Order of two Bloch levels at Γ in a body-centred tetragonal lattice with space group I4cm

A particle in the infinite continuum has H = −∇² + V, with

V = 3 C₁ + 1.5 C₂ + 1.5 C₃
C₁ = cos x cos y
C₂ = sin 2z
C₃ = sin 2x sin y sin z − sin x sin 2y sin z

The coordinates are the phases bᵢ·r of the conventional cell's reciprocal basis, so ∇² = ∂x² + ∂y² + 1.5∂z², with energies in units of ħ²b₁²/2m. Reciprocal vectors G = (h, j, l) have integer entries with h + j + l even, and |G|² = h² + j² + 1.5l².

At Bloch vector k = (0, 0, 0), sector A is even under (x, y, z) → (−y, −x, z + π) and (x, −y, z + π). Sector B is even under (x, −y, z + π), and odd under (−x, y, z + π). Bound their lowest levels, E_A and E_B, and Δ = E_B − E_A.

Bounds are rounded outwards (lower ones down, upper ones up). Percentages and bounds on Δ come from the printed numbers.

Term by term V ≥ −(3×1 + 1.5×1 + 1.5×2) = −7.5, and subdividing the cell proves V ≥ v = −4.75.

Sector A has symmetrized waves of kinetic energy 0, 2, 4, …, of which eight are needed.

function | kinetic energy t | mean square
f₁ = 1 | 0 | 1
f₂ = cos x cos y | 2 | 1/4
f₃ = cos 2x + cos 2y | 4 | 1
f₄ = sin 2z | 6 | 1/2
f₅ = sin 2x sin y sin z − sin x sin 2y sin z | 6.5 | 1/4
f₆ = cos 2x cos 2y | 8 | 1/4
f₇ = cos x cos y sin 2z | 8 | 1/8
f₈ = sin 3x sin 2y sin z − sin 2x sin 3y sin z | 14.5 | 1/4

C₁f₁ = f₂
C₂f₁ = f₄
C₃f₁ = f₅
Vf₁ = 3 f₂ + 1.5 f₄ + 1.5 f₅
C₁f₂ = (1/4) f₁ + (1/4) f₃ + (1/4) f₆
C₂f₂ = f₇
C₃f₂ = −(1/4) f₅ + (1/4) f₈
Vf₂ = 0.75 f₁ + 0.75 f₃ − 0.375 f₅ + 0.75 f₆ + 1.5 f₇ + 0.375 f₈

So f₁ has energy θ = 0, and squared couplings (after normalization) w₂ = 3²/4 = 2.25, w₄ = 1.5²/2 = 1.125 and w₅ = 1.5²/4 = 0.5625. Orthogonal to f₁ and f₂, H ≥ t + v ≥ 4 − 4.75 = −0.75. So E = −1.96 is a lower bound if the Schur complement of H − E on f₁ and f₂ is nonnegative. Each other function lowers that by at most the product of its couplings over t + v − E, which leaves [[a, b], [b, c]], with
a = 1.96 − 1.125/3.21 − 0.5625/3.71 ≥ 1.457
c = 0.99 − 0.5625/1.21 − (9/256)/3.71 − 0.421875/5.21 − (9/256)/11.71 ≥ 0.431
|b| = |0.75 + 0.140625/3.71| ≤ 0.788
As a > 0 and ac ≥ b², E_A ≥ −1.96. From above, f₁ + u f₂ has energy (1.5 u + 0.5 u²)/(1 + 0.25 u²), and u = −1.1 gives E_A ≤ −0.80.

Sector B starts at t = 2, 2.5, 2.5, …, of which 13 are needed.

function | t | mean square
g₁ = sin x cos y | 2 | 1/4
g₂ = sin y sin z | 2.5 | 1/4
g₃ = sin 2x | 4 | 1/2
g₄ = cos 2x sin y sin z | 6.5 | 1/8
g₅ = cos x sin 2y sin z | 6.5 | 1/8
g₆ = sin 2x cos 2y | 8 | 1/4
g₇ = sin x cos y sin 2z | 8 | 1/8
g₈ = sin 3x cos y | 10 | 1/4
g₉ = sin 2x sin 2z | 10 | 1/4
g₁₀ = sin 3y sin z | 10.5 | 1/4
g₁₁ = cos 3x sin 2y sin z | 14.5 | 1/8
g₁₂ = cos 2x sin 3y sin z | 14.5 | 1/8
g₁₃ = cos 4x sin y sin z | 18.5 | 1/8

C₁g₁ = (1/4) g₃ + (1/4) g₆
C₂g₁ = g₇
C₃g₁ = −(1/4) g₂ + (1/4) g₄ + (1/4) g₅ − (1/4) g₁₀ − (1/4) g₁₁ + (1/4) g₁₂
Vg₁ = −0.375 g₂ + 0.75 g₃ + 0.375 g₄ + 0.375 g₅ + 0.75 g₆ + 1.5 g₇ − 0.375 g₁₀ − 0.375 g₁₁ + 0.375 g₁₂
C₁g₃ = (1/2) g₁ + (1/2) g₈
C₂g₃ = g₉
C₃g₃ = (1/2) g₂ − (1/2) g₅ + (1/2) g₁₁ − (1/2) g₁₃
Vg₃ = 1.5 g₁ + 0.75 g₂ − 0.75 g₅ + 1.5 g₈ + 1.5 g₉ + 0.75 g₁₁ − 0.75 g₁₃

Here θ = 2, and w₂ = 0.375² = 0.140625, w₃ = 0.75²×2 = 1.125, w₄ = 0.375²/2 = 0.0703125, w₅ = 0.375²/2 = 0.0703125, w₆ = 0.75² = 0.5625, w₇ = 1.5²/2 = 1.125, w₁₀ = 0.375² = 0.140625, w₁₁ = 0.375²/2 = 0.0703125 and w₁₂ = 0.375²/2 = 0.0703125. Keeping g₁ and g₃, with E = −2.36 below 2.5 − 4.75:
a = 4.36 − 0.140625/0.11 − 0.140625/4.11 − 1.6875/5.61 − 0.140625/8.11 − 0.140625/12.11 ≥ 2.717
c = 12.72 − 0.5625/0.11 − 0.28125/4.11 − 4.5/7.61 − 0.28125/12.11 − 0.28125/16.11 ≥ 6.905
|b| = |1.5 + 0.28125/0.11 + 0.140625/4.11 + 0.140625/12.11| ≤ 4.103
As a > 0 and ac ≥ b², E_B ≥ −2.36. From above, g₁ + u g₃ has energy (2 + 3 u + 8 u²)/(1 + 2 u²), and u = −0.31 gives E_B ≤ 1.55.

So far −1.56 ≤ Δ ≤ 3.51, which leaves the order open. Now let P project on a sector's n functions of least kinetic energy, listed above or not. Ritz's upper bound ignores the rest. Schur's lower bound keeps the couplings to them, but lowers V to −4.75 among them. Aronszajn's lowers W = V + 4.75 ≥ 0 to WP(PWP)⁻¹PW, and also bounds the second level, which Temple's inequality needs.

sector | n | Ritz (upper) | Schur | Aronszajn | Temple | (upper − best lower)/splitting | time
A | 1 | 0.00 | −3.48 | −3.04 | no bound | 155% | 4 ms
A | 3 | −0.91 | −1.50 | −1.42 | −1.93 | 26% | 3 ms
A | 7 | −1.12 | −1.30 | −1.27 | −1.43 | 7.7% | 4 ms
A | 17 | −1.2109 | −1.2153 | −1.2151 | −1.2349 | 0.21% | 5 ms
A | 41 | −1.214369 | −1.214413 | −1.214412 | −1.214794 | 0.0022% | 7 ms
A | 91 | −1.21440648 | −1.21440685 | −1.21440685 | −1.21441281 | 1.9×10⁻⁵% | 20 ms
B | 1 | 2.00 | −2.30 | −2.26 | no bound | 218% | 7 ms
B | 3 | 1.57 | −1.30 | −0.97 | no bound | 130% | 5 ms
B | 8 | 1.00 | 0.49 | 0.57 | −2.92 | 22% | 7 ms
B | 19 | 0.783 | 0.728 | 0.731 | 0.191 | 2.7% | 9 ms
B | 43 | 0.7458 | 0.7437 | 0.7437 | 0.7020 | 0.11% | 16 ms
B | 103 | 0.744035 | 0.744024 | 0.744024 | 0.743621 | 0.00056% | 35 ms

Hence 1.95843048 ≤ Δ ≤ 1.95844185, and A is lower. Among all the levels at this k (uncertified), E_A is band 1 and E_B is shared by bands 3 and 4.

First-order perturbation theory gives Δ = 2. Second order gives 0 − 2.25/2 − 1.125/6 − 0.5625/6.5 ≈ −1.399 for A, which is provably too low, by about 9.4% of |Δ|. For B it gives 2 − 0.140625/0.5 − 1.125/2 − 0.140625/4.5 − 1.6875/6 − 0.140625/8.5 − 0.140625/12.5 ≈ 0.816, which is provably too high, by about 3.7% of |Δ|.

Against E_A ≈ −1.2144, at n = 7 the Ritz value, −1.1208, is 0.0936 too high and the Schur bound, −1.2978, is 0.0834 too low. The omitted part of the state has mean kinetic energy 8.7 and mean potential −1.1 (uncertified), where the bound assumes −4.75. Giving every omitted function the least of their kinetic energies, 8, makes the Schur bound −1.3238, which multiplies its error by 1.3. Using the floor −7.5 instead makes the Schur bound −1.5556, which multiplies its error by 4.1.